Bazley's bounds for two electrons on a 3-sphere

Two electrons on the surface of a 3-sphere in ℝ⁴ have H = −½(∇₁² + ∇₂²) + V, with V = 0.8/r along the chord r, for unit radius. For a radius of 0.8 bohr the energy is E/0.64 hartree. E is the lowest level of symmetry ³P°, whose states are functions of r times z₁ − z₂.

Bounds are rounded outwards (lower ones down, upper ones up). Gaps and other percentages come from the printed numbers.

Write the state as f(r) times the free state with orbital momenta 0 and 1. On f, H = 3/2 + K + V, and means ⟨…⟩ have the weight r⁴(4 − r²)^(1/2) on [0, 2]. Here Krᵏ = ¼k(k + 6) rᵏ − k(k + 3) rᵏ⁻², so Kr² = −10 + 4r² and Kr⁴ = −28r² + 10r⁴. ⟨Krᵏ⟩ = 0 and ⟨r⟩ = μ = (512/105)/π ≈ 1.552140 give ⟨r⁻¹⟩ = (7/16)μ, ⟨r²⟩ = 5/2, ⟨r³⟩ = (8/3)μ, ⟨r⁴⟩ = 7, ⟨r⁵⟩ = (256/33)μ, ⟨r⁶⟩ = 21, ⟨r⁷⟩ = (10240/429)μ, ⟨r⁸⟩ = 66 and ⟨r⁹⟩ = (32768/429)μ.

K has eigenfunctions f₀ = 1, f₁ = 1 − (2/5)r² and f₂ = 1 − r² + (3/14)r⁴, at 0, 4 and 10, and ⟨f₁²⟩ = ⟨1 − (4/5)r² + (4/25)r⁴⟩ = 1 − 2 + 28/25 = 3/25 and ⟨f₂²⟩ = ⟨1 − 2r² + (10/7)r⁴ − (3/7)r⁶ + (9/196)r⁸⟩ = 1 − 5 + 10 − 9 + 297/98 = 3/98. If P projects on the first n, Schwarz's inequality gives Bazley's V ≥ P(PV⁻¹P)⁻¹P. K plus this smaller operator is an n × n matrix with all other levels untouched, so its levels are lower bounds. V⁻¹ = r/0.8 needs
⟨f₀|r|f₀⟩ = ⟨r⟩ = μ
⟨f₀|r|f₁⟩ = ⟨r − (2/5)r³⟩ = μ − (16/15)μ = −(1/15)μ
⟨f₁|r|f₁⟩ = ⟨r − (4/5)r³ + (4/25)r⁵⟩ = μ − (32/15)μ + (1024/825)μ = (89/825)μ
⟨f₀|r|f₂⟩ = ⟨r − r³ + (3/14)r⁵⟩ = μ − (8/3)μ + (128/77)μ = −(1/231)μ
⟨f₁|r|f₂⟩ = ⟨r − (7/5)r³ + (43/70)r⁵ − (3/35)r⁷⟩ = μ − (56/15)μ + (5504/1155)μ − (2048/1001)μ = −(19/1365)μ
⟨f₂|r|f₂⟩ = ⟨r − 2r³ + (10/7)r⁵ − (3/7)r⁷ + (9/196)r⁹⟩ = μ − (16/3)μ + (2560/231)μ − (10240/1001)μ + (24576/7007)μ = (557/21021)μ.
Normalized, V⁻¹ ≈ [[1.940, −0.3734, −0.04800], [−0.3734, 1.744, −0.4456], [−0.04800, −0.4456, 1.679]], which is inverted before rounding.
n = 1 gives the level 0.8/(μ) ≈ 0.515 < 4, so E − 3/2 ≥ 0.515.
For n = 2, inverting and adding K gives [[0.5376, 0.1151], [0.1151, 4.5980]], with lowest eigenvalue 2.5678 − √(2.0302² + 0.1151²) ≈ 0.534 < 10, so E − 3/2 ≥ 0.534.
For n = 3, inverting and adding K gives [[0.5414, 0.1286, 0.0496], [0.1286, 4.6455, 0.1750], [0.0496, 0.1750, 10.6433]], with lowest eigenvalue 0.537 < 18, so E − 3/2 ≥ 0.537.

From above, ⟨1/r − (2/5)r⟩ = (7/16)μ − (2/5)μ = (3/80)μ and ⟨1/r − (4/5)r + (4/25)r³⟩ = (7/16)μ − (4/5)μ + (32/75)μ = (77/1200)μ give the Ritz matrix [[0.543, 0.134], [0.134, 4.664]], with lowest eigenvalue 2.6035 − √(2.0605² + 0.134²) ≈ 0.539. Here are the bounds on E − 3/2, with gaps relative to V's shift of this level, about 0.538.
n | lower | upper | gap
1 | 0.515 | 0.544 | 5.4%
2 | 0.5343 | 0.5389 | 0.86%
4 | 0.53794 | 0.53851 | 0.11%
8 | 0.538426 | 0.538481 | 0.010%
16 | 0.5384746 | 0.5384790 | 0.00082%
32 | 0.53847858 | 0.53847889 | 5.8×10⁻⁵%
The last step divides the gap by 0.00082/(5.8×10⁻⁵) ≈ 14 ≈ 2^3.8, and 99% of the rest is the lower bound's, measured from the middle of the final enclosure. Even functions miss the cusp f′(0)/f(0) = 1/5. Inner projections and Rayleigh–Ritz on 6 powers of r, odd ones included (20 ms), give 0.53847888630 ≤ E − 3/2 ≤ 0.53847888646. Altogether 2.03847888630 ≤ E ≤ 2.03847888646.